Lower bounds from spin-reflection positivity for an acyclic C₁₂H₁₄ hydrocarbon in the extended Hubbard model

The molecule is C₁₂H₁₄, with the SMILES C=CC=CC(C=C)=CC(=C)C=C. Its 12 carbons, numbered in that order, have one π orbital each, and the 11 bonds are 1–2–…–7, 8–9–10, 11–12, 5–8 and 9–11. The Hamiltonian is H = −Σ tᵢⱼhᵢⱼ + U Σ nᵢ↑nᵢ↓ + V Σ (nᵢ − 1)(nⱼ − 1), where hᵢⱼ = Σσ (c†ᵢσ cⱼσ + h.c.) hops along a bond. The hopping tᵢⱼ is 0.9 on 2–3, 4–5, 5–6, 8–9 and 9–11, and 1.1 on the other bonds, with U = 4 and V = 1.5 on the bonds.

E(M) is the lowest energy of this finite lattice model with 12 π electrons and Sᶻ = M, that is, with total spin at least M. We certify these energies and the spin gap.

Bounds are rounded outwards (lower ones down, upper ones up), unless marked ≈. Differences and percentages come from the printed numbers.

Atoms 1, 3, 5, 7, 9 and 12 form one sublattice, against six in the other, and we start from half the difference, M = 0. Exchange particles and holes for the down spins, with a sign on one sublattice. A state becomes a 924×924 matrix W, indexed by the occupations a of six up electrons and b of six down holes. H acts as L(W) = TW + WT + D∘W, where T is the spinless hopping, ∘ multiplies entries, and D(a, b) = ½Σᵢⱼ Vᵢⱼ(aᵢ − bᵢ)(aⱼ − bⱼ) with Vᵢᵢ = 4. Moving one electron from atom 1 to 2 costs D = 4 − 1.5 = 2.5. The matrix V has no eigenvalue below 0.80, so the cross term −a·Vb is minus a Gram matrix.

Replacing a Hermitian W by |W| can't raise that term and changes no other, so some lowest state has W₀ ⪰ 0 (Lieb). If W ≻ 0 and L(W) ⪰ eW, then E(0) tr(W₀W) = tr(W₀L(W)) ≥ e tr(W₀W). This matrix form of Barta's bound needs only 924×924 factorizations for 853,776 amplitudes. The Hückel levels are ±2.096, ±1.733, ±1.471, ±0.950, ±0.814 and ±0.429. W = 1 has L(W) = 2T, so the lowest six give e ≈ 2×(−7.493) = −14.986. The best determinant found gives −7.49529 and a converged Lanczos vector −8.98845. Errors below are measured from the latter, as shares of the correlation energy between the two, 1.49316.

The matrix exp(−βT) is a projected spin-density-wave state, and multiplying its entries by exp(−gD), a Jastrow factor, keeps it positive. With tr W² = 1 and δ = 10⁻⁷ added to the diagonal, the largest e and the Rayleigh quotient bracket E(0) (a dash is below −100):

β | g = 0 | g = 0.05 | g = 0.1 | g = 0.2 | g = 0.3
0.3 | [−11.2, −5.5] | [−11.5, −5.1] | [−11.8, −4.6] | [−12.4, −3.8] | [−12.9, −3.1]
0.5 | [−11.1, −7.1] | [−10.3, −6.8] | [−10.6, −6.5] | [−11.3, −5.6] | [−11.9, −4.7]
0.7 | [−27, −7.7] | [−12.3, −7.7] | [−9.84, −7.5] | [−10.6, −6.9] | [−11.3, −6.0]
1.5 | [–, −7.5] | [−52, −8.20] | [−25, −8.59] | [−10.3, −8.70] | [−10.8, −8.19]
3 | [–, −7.0] | [−74, −7.9] | [−38, −8.47] | [−16.3, −8.87] | [−12.8, −8.58]
10 | [–, −6.9] | [−92, −7.8] | [−61, −8.40] | [−62, −8.83] | [−61, −8.58]

The best lower bound here, at β = 0.7 and g = 0.1, errs by 57%, and the best upper bound, at β = 3 and g = 0.2, by 7.9%. The latter state's own lower bound is worse than that of W = 1. Lanczos vectors grown from W = 1 needn't be positive, so δ is tuned for their lower bounds.

steps | least eigenvalue of W | δ | E(0) ≥ | error | E(0) ≤ | error
4 | −0.03 | 0.1 | −11.66 | 179% | −6.894 | 140%
8 | −0.02 | 0.1 | −10.46 | 99% | −8.649 | 23%
12 | −0.009 | 0.1 | −11.87 | 193% | −8.972 | 1.1%
16 | −0.001 | 0.03 | −11.70 | 182% | −8.98757 | 0.059%
24 | −10⁻⁵ | 10⁻⁴ | −9.44 | 30% | −8.98844 | 0.00067%

After 80 Lanczos steps, W's eigenvalues begin 0.831, 0.228, 0.214, 0.209 and 0.199, and 40 of the 924 are below 10⁻⁷. With δ = 10⁻⁹ it proves −8.98846 ≤ E(0) ≤ −8.98845, in 13 s. Other sectors go the same way.

M | size of W | free electrons | E(M) ≥ | E(M) ≤ | E(M) − E(M − 1)
0 | 924 | −14.986 | −8.9885 | −8.9884 | –
1 | 792 | −14.128 | −8.2773 | −8.2772 | [0.7111, 0.7113]
2 | 495 | −12.500 | −7.2015 | −7.2014 | [1.0757, 1.0759]
3 | 220 | −10.600 | −6.0286 | −6.0285 | [1.1728, 1.1730]
4 | 66 | −7.658 | −4.2850 | −4.2849 | [1.7435, 1.7437]
5 | 12 | −4.192 | −2.2965 | −2.2964 | [1.9884, 1.9886]
6 | 1 | 0.000 | 0.0000 | 0.0000 | [2.2964, 2.2965]

So the ground state is a singlet, and the lowest state of higher spin is 0.7111 to 0.7113 above it, against 0.858 for free electrons.